Raising a 2-RDM bound without knowing the answer: one C=S bond and one lone pair of the cation C=[C+]S with its C2–S–H6 angle at 135°

The cation C₂H₃S⁺ (SMILES C=[C+]S, with its heavy atoms numbered from the left), with its C2–S–H6 angle set to 135°. Bond lengths in Å: C2–S 1.61. We keep 6 electrons in 5 localized RHF/cc-pVDZ orbitals, and freeze the other 24. Filled in the mean field: 1 = σ(C2–S), 2 = sp(S), 3 = π(C2–S). Empty: 4 = π*(C2–S), 5 = σ*(C2–S).

H = Σ h_pq E_pq + ½ Σ (pq|rs)(E_pq E_rs − δ_qr E_ps), where E_pq = a_p†a_q + b_p†b_q, and a and b annihilate up and down electrons. Our bounds are for this finite model, defined by these rounded integrals, with h_pq = h_qp, (pq|rs) = (qp|rs) = (rs|pq) and all others zero. All energies are in millihartree.
h11 = −3468, h22 = −2959, h33 = −2735, h44 = −2262, h55 = −2428, h12 = −215, h15 = 91, h25 = 148, h34 = 94
(11|11) = 692, (11|22) = 379, (11|33) = 450, (11|44) = 480, (11|55) = 584, (22|22) = 592, (22|33) = 410, (22|44) = 312, (22|55) = 414, (33|33) = 431, (33|44) = 376, (33|55) = 431, (44|44) = 511, (44|55) = 457, (55|55) = 552
(12|12) = 16, (13|13) = 51, (14|14) = 31, (15|15) = 126, (23|23) = 50, (24|24) = 21, (25|25) = 41, (34|34) = 89, (35|35) = 27, (45|45) = 36
(11|12) = 17, (11|15) = 60, (11|25) = −63, (11|34) = 47, (22|12) = 17, (22|15) = −68, (22|25) = 3, (22|34) = −82, (33|12) = 17, (33|15) = −24, (33|25) = −28, (33|34) = −33, (44|12) = 2, (44|15) = 92, (44|25) = −37, (44|34) = 86, (55|12) = 10, (55|15) = 43, (55|25) = −39, (55|34) = 22
(12|15) = −15, (12|25) = −18, (12|34) = −7, (13|14) = 21, (13|23) = 23, (13|24) = −15, (13|35) = −14, (13|45) = 34, (14|23) = −1, (14|24) = −3, (14|35) = 16, (14|45) = 27, (15|25) = −11, (15|34) = 80, (23|24) = −31, (23|35) = −17, (23|45) = 9, (24|35) = 7, (24|45) = −9, (25|34) = −15, (35|45) = 1

We want a good lower bound on the energy E of the lowest singlet, and will compare with a trial state only at the end. The variational 2-RDM (two-electron reduced density matrix) lower bound, or bootstrap, is a semidefinite program. Its unknowns are the one- and two-body moments (expectation values), and it minimizes ⟨H⟩ under conditions that the true state meets. The moments that it finds, the minimizer, need not be those of any state. They can be taken real, and averaged over spin rotations and the changes of orbitals' signs that leave H unchanged. We start with the sum rules ⟨N⟩ = 6, ⟨E_pq N⟩ = 6⟨E_pq⟩ and ⟨S²⟩ = 0, and with ⟨O†O⟩ ≥ 0 for every O that removes two electrons (the P condition), adds two (Q) or moves one (G). At each step we try further conditions, going on to larger ones, up to a limit, if none gains much. We shortlist them by their results, and from that list keep the cheapest that gains at least two thirds as much as the best.

For orbital 1, say, α1 = a1†a1, β1 = b1†b1, α1′ = 1 − α1, n1 = E11, m1 = 2 − n1, S1 is its spin, and z1 and d1 project on zero and double occupation. Numbers are computed in floating point unless they are called proved. Proved bounds are rounded outwards. Unproved energies and gains can be off by 1 in their last digit, as we round them so that they add up. Working uses the printed numbers, an expectation value given without working uses the unrounded moments, and a 0 may be a small number rounded.

Step 1. P, Q and G give −11923.273. We show a few of the moments, rounded, in units of 10⁻⁴.
moment | meaning | minimizer
n4 | electrons in π*(C2–S) | 407
m3 | holes in π(C2–S) | 395
n5 | electrons in σ*(C2–S) | 216
m3n4 | holes in π(C2–S) times electrons in π*(C2–S) | 634
m1n5 | holes in σ(C2–S) times electrons in σ*(C2–S) | 268
n4n5 | electrons in π*(C2–S) times electrons in σ*(C2–S) | 164
S3·S4 | spin correlation of π(C2–S) and π*(C2–S) | −99
S1·S5 | spin correlation of σ(C2–S) and σ*(C2–S) | −65
S1·S3 | spin correlation of σ(C2–S) and π(C2–S) | −30
E43² | a pair from π(C2–S) to π*(C2–S) | −2025
E51E43 | electrons from σ(C2–S) to σ*(C2–S) and from π(C2–S) to π*(C2–S) | −1908
E51² | a pair from σ(C2–S) to σ*(C2–S) | −1186

Erdahl's T1 condition is ⟨O†O + OO†⟩ ≥ 0 for any sum O of products of three annihilators. The three-body terms cancel. T2 is like T1, but for products of a creator followed by two annihilators. The negative eigenvalues of the whole T1 matrix, over spin orbitals, add up to −175 in those units, with most weight on products of the orbitals 155 (10%), 134 (10%), 145 (10%) and 345 (10%). Those of T2 add up to −1084, led by 5†34 (7%), 3†15 (6%), 4†15 (5%) and 1†34 (5%).

To find the numbered tests, we scan thousands of simple inequalities at the minimizer, and pick a few that it breaks, favouring short ones with a large estimated gain.

(1) This tests the amplitude for moving two electrons from π(C2–S) and π*(C2–S) to σ(C2–S) and σ*(C2–S) with the T2 operators u = b3†a1a5, v = b1†a1a4 and w = b3†a3a4, writing (u,v) for ⟨u†v + vu†⟩.
(u,u) = ⟨α1β3′α5 + α1′β3α5′⟩ = ⟨½ m1 − ¼ m1m3 − ¼ m1n5 + ¼ m3n5 + ⅓ S1·S3 + ⅓ S1·S5 + ⅓ S3·S5⟩ = ½(187) − ¼(131) − ¼(268) + ¼(157) + ⅓(−30) + ⅓(−65) + ⅓(15) ≈ 6.3
(v,v) = ⟨α1β1′α4 + α1′β1α4′⟩ = ⟨½ m1 − z1 + ⅔ S1·S4⟩ = ½(187) − 42 + ⅔(20) ≈ 65
(w,w) = ⟨α3β3′α4 + α3′β3α4′⟩ = ⟨½ m3 − z3 + ⅔ S3·S4⟩ = ½(395) − 123 + ⅔(−99) = 8.5
(u,v) = ⟨−a5†b1†b3a4⟩ = ⟨−⅓ E13E54 − ⅙ E53E14⟩ = −⅓(−69) − ⅙(−38) ≈ 29.3
(u,w) = ⟨a1†a5†a4a3⟩ = ⟨⅙ E13E54 − ⅙ E53E14⟩ = ⅙(−69) − ⅙(−38) ≈ −5.2
(v,w) = ⟨−a1†b3†b1a3⟩ = ⟨⅔ S1·S3⟩ = ⅔(−30) = −20
For O = 3u − 2v − 2w, (O,O) = 9(6.3) + 4(65) + 4(8.5) − 12(29.3) − 12(−5.2) + 8(−20) = −98.5, which is impossible.

Braces limit O to some orbitals. Three sets in braces give the orbitals for each of O's three factors. Doublet or quartet limits O to that spin.
A condition's cost is its number of Lagrange multipliers: one for an equation or inequality, and r(r + 1)/2 for each spin block with r rows, which makes 1000 for P, Q and G. Its least eigenvalue is that of its matrix at the current minimizer, in the moments' units, with a row for each distinct product of operators. Its gain is the rise in the bound when we add it and solve again.
To search for good orbitals for a type of condition, we estimate the gains of many choices, solve with up to three of the most promising, and list the best. Other candidates may just take the orbitals of a numbered test. In all we solve with 22 conditions, and list 9.
condition | cost | least eigenvalue | gain
quartet T2 on {1,2} | 3 | 3.7 | 0.000
(1) with any coefficients | 6 | −7.0 | 0.148
T1 on {1,2,5} | 37 | −0.65 | 0.001
T2 on {1,3}†{1}{4,5} | 46 | −6.0 | 0.041
T2 on {3,4}†{4}{1,2,5} | 99 | −7.2 | 0.102
T1 on {1,3,4,5} | 220 | −15 | 0.356
T1 on {4,5}{1,4,5}{1,2,3,5} | 328 | −18 | 0.445
T2 on {3,4,5}†{4,5}{1,4,5} | 345 | −7.9 | 0.143
doublet T1 on {1,4,5}{1,4,5}{2,3,4,5} | 351 | −18 | 0.499
We keep T1 on {1,3,4,5}, and the bound rises to −11922.917.

Step 2. From here on we mostly pick moments that have changed a lot, or that a test below depends on.
moment | meaning | last minimizer | minimizer
n4 | electrons in π*(C2–S) | 407 | 402
S1·S4 | spin correlation of σ(C2–S) and π*(C2–S) | 20 | 24
S3·S5 | spin correlation of π(C2–S) and σ*(C2–S) | 15 | 22
S4·S5 | spin correlation of π*(C2–S) and σ*(C2–S) | −24 | −31
E43² | a pair from π(C2–S) to π*(C2–S) | −2025 | −2079

The negative eigenvalues of T1 add up to −80, led by 145 (13%), 134 (10%), 345 (9%) and 245 (9%). Those of T2 add up to −601, led by 1†24 (4%), 4†34 (4%), 1†25 (4%) and 3†14 (4%).

(2) This tests the amplitude for moving two electrons from π(C2–S) and π*(C2–S) to σ(C2–S) and σ*(C2–S) with the T2 operators u = b4†a3a4, v = b1†a1a3 and w = b4†a1a5.
(u,u) = ⟨α3α4β4′ + α3′α4′β4⟩ = ⟨½ n4 − d4 + ⅔ S3·S4⟩ = ½(402) − 127 + ⅔(−102) = 6
(v,v) = ⟨α1β1′α3 + α1′β1α3′⟩ = ⟨½ m1 − z1 + ⅔ S1·S3⟩ = ½(183) − 39 + ⅔(−36) = 28.5
(w,w) = ⟨α1β4′α5 + α1′β4α5′⟩ = ⟨½ n5 + ¼ m1n4 − ¼ m1n5 − ¼ n4n5 + ⅓ S1·S4 + ⅓ S1·S5 + ⅓ S4·S5⟩ = ½(215) + ¼(134) − ¼(257) − ¼(144) + ⅓(24) + ⅓(−65) + ⅓(−31) = 16.75
(u,v) = ⟨a1†b4†b1a4⟩ = ⟨−⅔ S1·S4⟩ = −⅔(24) = −16
(u,w) = ⟨a1†a5†a4a3⟩ = ⟨⅙ E13E54 − ⅙ E53E14⟩ = ⅙(−55) − ⅙(−19) = −6
(v,w) = ⟨−a5†b1†b4a3⟩ = ⟨−⅙ E13E54 − ⅓ E53E14⟩ = −⅙(−55) − ⅓(−19) = 15.5
For O = 3u + 2v − w, (O,O) = 9(6) + 4(28.5) + 16.75 + 12(−16) − 6(−6) − 4(15.5) ≈ −33, which is impossible.

T2′ extends T2 by letting each of its two squares add its own single annihilators, on any of the same orbitals, to O. We can ask that a few orbitals have a positive reduced density matrix, with only the electron numbers and spins that the other orbitals can complete. Its higher moments are new unknowns, shared with any other condition on those orbitals. A density matrix has a row for each allowed state. Higher moments are chosen to make the least eigenvalue as large as possible, even where kept conditions share them.
We solve with 12 conditions, and list 8.
condition | cost | least eigenvalue | gain
(2) for every choice of orbitals | 120 | – | 0.025
T2 on {1,4}†{1,4}{3,5} | 172 | −2.4 | 0.025
T2′ on {1,3,4}†{3}{1,4} | 192 | −2.1 | 0.016
T2 on {1,2,5}†{3}{1,2,5} | 216 | −2.8 | 0.074
density matrices of {1,2,3}, {1,2,4} and {1,2,5} | 273 | −0.58 | 0.200
quartet T2 on {1,3,4,5} | 300 | −3.8 | 0.269
doublet T1 on {1,4,5}{1,4,5}{2,3,4,5} | 351 | −6.7 | 0.153
doublet T1 | 820 | −9.3 | 0.479
We keep doublet T1, and the bound rises to −11922.438.

Step 3. The unit is now 10⁻⁵.
moment | meaning | last minimizer | minimizer
m3 | holes in π(C2–S) | 3921 | 3878
m2n4 | holes in sp(S) times electrons in π*(C2–S) | 455 | 307
S1·S3 | spin correlation of σ(C2–S) and π(C2–S) | −360 | −312
S3·S4 | spin correlation of π(C2–S) and π*(C2–S) | −1018 | −1039
E53² | a pair from π(C2–S) to σ*(C2–S) | −3134 | −3991

The whole T1 matrix has hardly any negative part. The negative eigenvalues of T2 add up to −1215, led by 1†25 (7%), 2†13 (5%), 1†24 (5%) and 2†15 (4%).

(3) This tests the amplitude for moving an electron from σ(C2–S) to sp(S) with the T2 operators u = b3†a3a4, v = b5†a4a5, w = b1†a2a4 and x = b2†a1a4.
(u,u) = ⟨α3β3′α4 + α3′β3α4′⟩ = ⟨½ m3 − z3 + ⅔ S3·S4⟩ = 62
(v,v) = ⟨α4α5β5′ + α4′α5′β5⟩ = ⟨½ n5 − d5 + ⅔ S4·S5⟩ = 377
(w,w) = ⟨β1′α2α4 + β1α2′α4′⟩ = ⟨½ m2 − ¼ m1m2 + ¼ m1n4 − ¼ m2n4 + ⅓ S1·S2 + ⅓ S1·S4 + ⅓ S2·S4⟩ = 446
(x,x) = ⟨α1β2′α4 + α1′β2α4′⟩ = ⟨½ m1 − ¼ m1m2 − ¼ m1n4 + ¼ m2n4 + ⅓ S1·S2 + ⅓ S1·S4 + ⅓ S2·S4⟩ = 705
(u,v) = ⟨a3†b5†b3a5⟩ = ⟨−⅔ S3·S5⟩ = −133
(u,w) = ⟨−a2†b3†b1a3⟩ = ⟨⅙ E21m3 − ⅓ E23E31⟩ = 11
(u,x) = ⟨−a3†b2†b3a1⟩ = ⟨⅙ E21m3 − ⅓ E23E31⟩ = 11
(v,w) = ⟨a2†b5†b1a5⟩ = ⟨⅙ E21n5 + ⅓ E51E25⟩ = −184
(v,x) = ⟨a5†b2†b5a1⟩ = ⟨⅙ E21n5 + ⅓ E51E25⟩ = −184
(w,x) = ⟨−a2†b2†b1a1⟩ = ⟨−½ E21²⟩ = −176
For O = 10u + 6v + 3w + 2x, (O,O) = 100(62) + 36(377) + 9(446) + 4(705) + 120(−133) + 60(11) + 40(11) + 36(−184) + 24(−184) + 12(−176) = −1406, which is impossible.

We solve with 18 conditions, and list 10.
condition | cost | least eigenvalue | gain
(3) alone | 1 | – | 0.005
quartet T2 on {1,2,4} | 45 | −6.6 | 0.012
density matrices of {1,2,4} and {1,2,5} | 182 | −2.3 | 0.071
quartet T2 on {1,3,4,5} | 300 | −5.6 | 0.009
density matrices of {1,2,3}, {1,2,4}, {1,2,5} and {1,3,4} | 364 | −2.3 | 0.073
T2′ on {1,2,5} | 606 | −20 | 0.035
T2 on {1,2,5}†{3,4}{1,2,5} | 837 | −20 | 0.072
all of T1 | 875 | 0 | 0.000
T2′ on {1,2,5}†{3,4}{1,2,5} | 1252 | −20 | 0.072
quartet T2 | 1275 | −21 | 0.115
The last addition has cut the gain of quartet T2 on {1,3,4,5} from 0.269 to 0.009. We keep quartet T2, and the bound rises to −11922.323.

Step 4. The unit is now 10⁻⁴.
moment | meaning | last minimizer | minimizer
n4n5 | electrons in π*(C2–S) times electrons in σ*(C2–S) | 129 | 122
S1·S2 | spin correlation of σ(C2–S) and sp(S) | −2 | −3
S3·S5 | spin correlation of π(C2–S) and σ*(C2–S) | 20 | 18
E41E53 | electrons from σ(C2–S) to π*(C2–S) and from π(C2–S) to σ*(C2–S) | 372 | 385
E51E52 | electrons from σ(C2–S) to σ*(C2–S) and from sp(S) to σ*(C2–S) | 236 | 244

The whole T1 matrix has hardly any negative part. The negative eigenvalues of T2 add up to −20, led by 4†34 (15%), 3†34 (10%), 5†15 (9%) and 4†35 (5%).

condition | cost | least eigenvalue | gain
density matrices of {1,2,3}, {1,2,4}, {1,2,5} and {1,3,4} | 364 | −0.01 | 0.005
all of T1 | 875 | 0 | 0.000
all of T2 | 9150 | −2.5 | 0.278
all of T2′ | 10455 | −4.4 | 0.278
We keep all of T2, and the bound rises to −11922.045.

We stop here, as the conditions have grown too costly.

How much is still missing? The bound has risen by 1.228, while the sum of T2's negative eigenvalues, in units of 10⁻⁴, has gone from −1084 to 0. But that sum can't see what T2 itself misses, so a small one doesn't mean a small gap. To know, we need an upper bound.
A configuration lists the number of electrons in each orbital. The upper bound comes from a trial state, here the lowest singlet eigenvector, at −11922.025. Its main configurations, with their weights rounded down, are 22200 96.8%, 22020 1.0%, 12111 0.93%, 22110 0.40%, 02202 0.33%, 21111 0.13%. So the gap was 1.248 and is now 0.020, with 98% of it closed.

These four additions cost 11465. Leaving out each addition in turn would lose 0.000, 0.000, 0.000 and 0.278. So quartet T2, for one, could now be dropped. For comparison, P, Q and G would leave 0.413 with all of T1 at a cost of 875, or 0.020 with all of T2′ at a cost of 10455.

For the conditions that we kept, the Lagrange multipliers write H as a constant plus terms with nonnegative expectation values (a sum-of-squares certificate, too long to print). Rounding them and the trial state, checking in exact arithmetic and rounding the result outwards proves −11922.045 ≤ E ≤ −11922.024.
Evaluating the certificate in the trial state shows where the remaining gap is, rounded so as to add up: 0.001 in Q and 0.019 in all of T2. The other conditions have under 0.001 each.